Counting the bound states of a Hulthén potential with exponential terms

(a) A particle in three dimensions has H = −∇² + V with V = −6/(e^r − 1) − e^(−2r) (ħ²/2m = 1). How many levels E₀ < E₁ < … lie below the continuum among s states? Also enclose the highest of them.
(b) As in (a), with V = −6/(e^r − 1) − 10e^(−2r).

Bounds are rounded outwards (lower ones down, upper ones up). Gaps and percentages come from the rounded numbers as printed.

(a) All levels below are those among s states. On u = rψ, with u(0) = 0, H acts as −u″ + Vu. Put z = 1 − e^(−r) ∈ (0, 1), so that z′ = 1 − z and V = −6/z + 5 + 2z − z². The continuum starts at 0, which is also the min–max value of any level that doesn't exist.

The Hulthén potential V₀ = −9/z has levels eₙ = −(9 + (n + 1)²)²/(2n + 2)² while (n + 1)² < 9, and a continuum from −9. Since
  z(V − V₀ − 9) = 3 − 4z + 2z² − z³ = (1 − z)[(z − 1/2)² + 11/4] ≥ 0
min–max gives E₂ ≥ −9 + 9 = 0. So there are at most two levels among s states.

Take φ = z e^(−r/2) and the orthogonal χ = (z − 3/4)φ. Matrix elements are taken as (g, Hh) = ∫(g′h′ + Vgh). Averaging over the normalized φ², ⟨zⁿ⁺¹⟩/⟨zⁿ⟩ = (n + 3)/(n + 4), so ⟨1/z²⟩ = 3, ⟨1/z⟩ = 3/2, ⟨z⟩ = 3/4, ⟨z²⟩ = 3/5, ⟨z³⟩ = 1/2 and ⟨z⁴⟩ = 3/7. Then
  (φ, Hφ) = ⟨1/z² − 9/z + 29/4 + 2z − z²⟩ = 3 − 27/2 + 29/4 + 3/2 − 3/5 = −47/20
  (φ, Hχ) = ⟨−3/(4z²) + 35/(4z) − 271/16 + 29z/4 + 11z²/4 − z³⟩ = −9/4 + 105/8 − 271/16 + 87/16 + 33/20 − 1/2 = 21/40
  (χ, Hχ) = ⟨9/(16z²) − 129/(16z) + 1621/64 − 28z + 123z²/16 + 7z³/2 − z⁴⟩ = 27/16 − 387/32 + 1621/64 − 21 + 369/80 + 7/4 − 3/7 = −323/2240
  ‖χ‖² = ⟨9/16 − 3z/2 + z²⟩ = 9/16 − 9/8 + 3/5 = 3/80
The Ritz values solve (E + 47/20)(E + 323/84) = 147/20, so E₀ ≤ −1301/420 − √((157/210)² + 147/20) < −5.9099 and E₁ ≤ −1301/420 + √((157/210)² + 147/20) < −0.2853. That is below 0, so the count among s states is exactly two.

The Hulthén potential V₀ = −25/(4z) has levels eₙ = −(25/4 + (n + 1)²)²/(2n + 2)² while (n + 1)² < 25/4, and a continuum from −25/4. Since
  z(V − V₀ − 25/4) = 1/4 − 5z/4 + 2z² − z³ = (1 − z)(z − 1/2)² ≥ 0
min–max gives E₁ ≥ −1681/256 + 25/4 = −81/256.

So −0.3165 ≤ E₁ ≤ −0.2853, a gap of 11% of its binding energy. Numerically (uncertified) E₁ ≈ −0.28735. On the same scale the lower bound misses it by 10%, and the upper by 0.71%.

(b) Put z = 1 − e^(−r) ∈ (0, 1), so that z′ = 1 − z and V = −6/z − 4 + 20z − 10z².

The Hulthén potential V₀ = −9/z has levels eₙ = −(9 + (n + 1)²)²/(2n + 2)² while (n + 1)² < 9, and a continuum from −9. Since
  z(V − V₀ − 9) = 3 − 13z + 20z² − 10z³ = (1 − z)[10(z − 1/2)² + 1/2] ≥ 0
min–max gives E₂ ≥ −9 + 9 = 0. So there are at most two levels among s states.

Take φ = z e^(−r) and the orthogonal χ = (z − 3/5)φ. Averaging over the normalized φ², ⟨zⁿ⁺¹⟩/⟨zⁿ⟩ = (n + 3)/(n + 5), so ⟨1/z²⟩ = 6, ⟨1/z⟩ = 2, ⟨z⟩ = 3/5, ⟨z²⟩ = 2/5, ⟨z³⟩ = 2/7 and ⟨z⁴⟩ = 3/14. Then
  (φ, Hφ) = ⟨1/z² − 10/z + 20z − 10z²⟩ = 6 − 20 + 12 − 4 = −6
  (φ, Hχ) = ⟨−3/(5z²) + 8/z − 13 − 10z + 26z² − 10z³⟩ = −18/5 + 16 − 13 − 6 + 52/5 − 20/7 = 33/35
  (χ, Hχ) = ⟨9/(25z²) − 6/z + 98/5 − 66z/5 − 113z²/5 + 32z³ − 10z⁴⟩ = 54/25 − 12 + 98/5 − 198/25 − 226/25 + 64/7 − 15/7 = −1/5
  ‖χ‖² = ⟨9/25 − 6z/5 + z²⟩ = 9/25 − 18/25 + 2/5 = 1/25
The Ritz values solve (E + 6)(E + 5) = 1089/49, so E₀ ≤ −11/2 − √((1/2)² + 1089/49) = −11/2 − √4405/14 < −10.240 and E₁ ≤ −11/2 + √((1/2)² + 1089/49) = √4405/14 − 11/2 < −0.759. That is below 0, so the count among s states is exactly two.

The Hulthén potential V₀ = −17/(2z) has levels eₙ = −(17/2 + (n + 1)²)²/(2n + 2)² while (n + 1)² < 17/2, and a continuum from −17/2. Since
  z(V − V₀ − 17/2) = 5/2 − 25z/2 + 20z² − 10z³ = 10(1 − z)(z − 1/2)² ≥ 0
min–max gives E₁ ≥ −625/64 + 17/2 = −81/64.

So −1.266 ≤ E₁ ≤ −0.759, a gap of 64% of its binding energy. Numerically (uncertified) E₁ ≈ −0.7894. On the same scale the lower bound misses it by 60%, and the upper by 3.9%.